Local energies of the spin-1 XX comb

Each cell n ∈ ℤ has spins aₙ and bₙ of length 1 (ħ = 1), and

H = Σₙ [aˣₙaˣₙ₊₁ + aʸₙaʸₙ₊₁ + 2 (aˣₙbˣₙ + aʸₙbʸₙ)].

Bound the ground-state energy per cell, e, by Barta's inequality with Jastrow functions.

Bounds are rounded outwards (lower ones down, upper ones and ⟨H⟩ up). Gaps come from the printed bounds.

Turning a₁, b₂, a₃, b₄, … by π about z leaves no positive off-diagonal element. The ground state is then nonnegative, so for any ψ > 0, e is an average of the local energy Hψ/ψ per cell over configurations, and at least its minimum. For spins of length s and z component m, put ψ = φ Π √binomial(2s, s + m). A step from m to m ± 1 then contributes s ∓ m in place of a square root. A pattern lists the sites in the order a₁, b₁, a₂, … and repeats. In patterns, +, 0 and − are m = 1, 0 and −1.

For φ = 1 the local energy is 0 on ++, −2 on +0, −4 on +−, −3 on 0+, −5 on +0−+ and −6 on +−−+, and a search of all patterns finds nothing lower than −6.

For φ = Πₙ u^((aᶻₙ)² + (bᶻₙ)²), lowering aᶻₙ and raising aᶻₙ₊₁ multiplies φ by u^(−2aᶻₙ + 2aᶻₙ₊₁ + 2); lowering aᶻₙ and raising bᶻₙ, by u^(−2aᶻₙ + 2bᶻₙ + 2) (with the values before the move).

pattern | local energy | at u = 6/5
++ | 0 | 0.0000
+0 | −2 | −2.0000
+− | −4u⁻² | −2.7778
0+ | −2 − u² | −3.4400
00 | −3u² | −4.3200
+−−+ | −6u⁻² | −4.1667
0+00 | −1 − 2u² | −3.8800

Each piece of the local energy depends on at most three consecutive spins, so a configuration is a path through overlapping words, and the lowest is a cycle. The table shows a few, including the lowest from a search of them all, the pattern 00, so e ≥ −4.32.

For φ = Πₙ u^((aᶻₙ)²) v^(aᶻₙbᶻₙ) w^((bᶻₙ)²) t^(bᶻₙaᶻₙ₊₁), lowering aᶻₙ and raising aᶻₙ₊₁ multiplies φ by u^(−2aᶻₙ + 2aᶻₙ₊₁ + 2) v^(−bᶻₙ + bᶻₙ₊₁) t^(−bᶻₙ₋₁ + bᶻₙ); lowering aᶻₙ and raising bᶻₙ, by u^(−2aᶻₙ + 1) v^(aᶻₙ − bᶻₙ − 1) w^(2bᶻₙ + 1) t^(−bᶻₙ₋₁ + aᶻₙ₊₁).

pattern | local energy | at u = 25/24, v = 3/4, w = 23/24, t = 24/23
++ | 0 | 0.0000
+0 | −2u⁻¹wt | −1.9200
+− | −4u⁻¹vw⁻¹t² | −3.2722
0+ | −2uw⁻¹t − u² | −3.3535
00 | −2uv⁻¹w − u² | −3.7471
++−− | −2u⁻²v⁻²t² | −3.5679
+0−0 | −2(u⁻² + u⁻¹wt⁻¹) | −3.6065
+−0− | −1 − 2u⁻¹vw⁻¹t − uw⁻¹t² | −3.7515
+−−+ | −2u⁻²v²t⁻² − 4u⁻¹vw⁻¹t⁻² | −3.7122

With words of five spins, the search finds no cycle below the pattern +−0−, so e ≥ −3.7515.

A matrix-product state of bond dimension 32 gives e ≤ −3.379. Each row below optimizes one factor for every product of z components of its type and of even degree. Distances count places in the order above. The factors printed above were simplified, so a row of the same type can do better. A gap is the distance to −3.379 as a fraction of |e| ≈ 3.379.

products | factors | e ≥ | gap | some lowest patterns | ⟨H⟩ in ψ | time
one site | 2 | −4.243 | 26% | 00, +−−+ | −2.911 | 0.01 s
pairs, distance ≤ 1 | 4 | −3.719 | 10% | 00, ++−−, +0−0 | −3.191 | 0.02 s
pairs, distance ≤ 2 | 6 | −3.587 | 6.2% | 00, ++−−, +−+−−+−+ | −3.273 | 0.06 s
pairs, distance ≤ 3 | 8 | −3.548 | 5.0% | 00, +−−+, ++−−00 | −3.288 | 0.3 s
degree ≤ 4, distance ≤ 1 | 6 | −3.684 | 9.0% | 00, ++−−, +0−0 | −3.206 | 0.03 s
degree ≤ 4, distance ≤ 2 | 16 | −3.535 | 4.6% | 00, ++−−, +0−00+0− | −3.282 | 0.3 s

So local energies and that state give −3.535 ≤ e ≤ −3.379. The lower bound comes from the optimized factors of the row “degree ≤ 4, distance ≤ 2”, by a separate certificate that is not printed. For comparison, locally translation-invariant density matrices on six spins give e ≥ −3.456 (1 s), a gap of 0.077, which is 2.0 times narrower than the 0.156 of local energies. Altogether, with those density matrices, −3.456 ≤ e ≤ −3.379.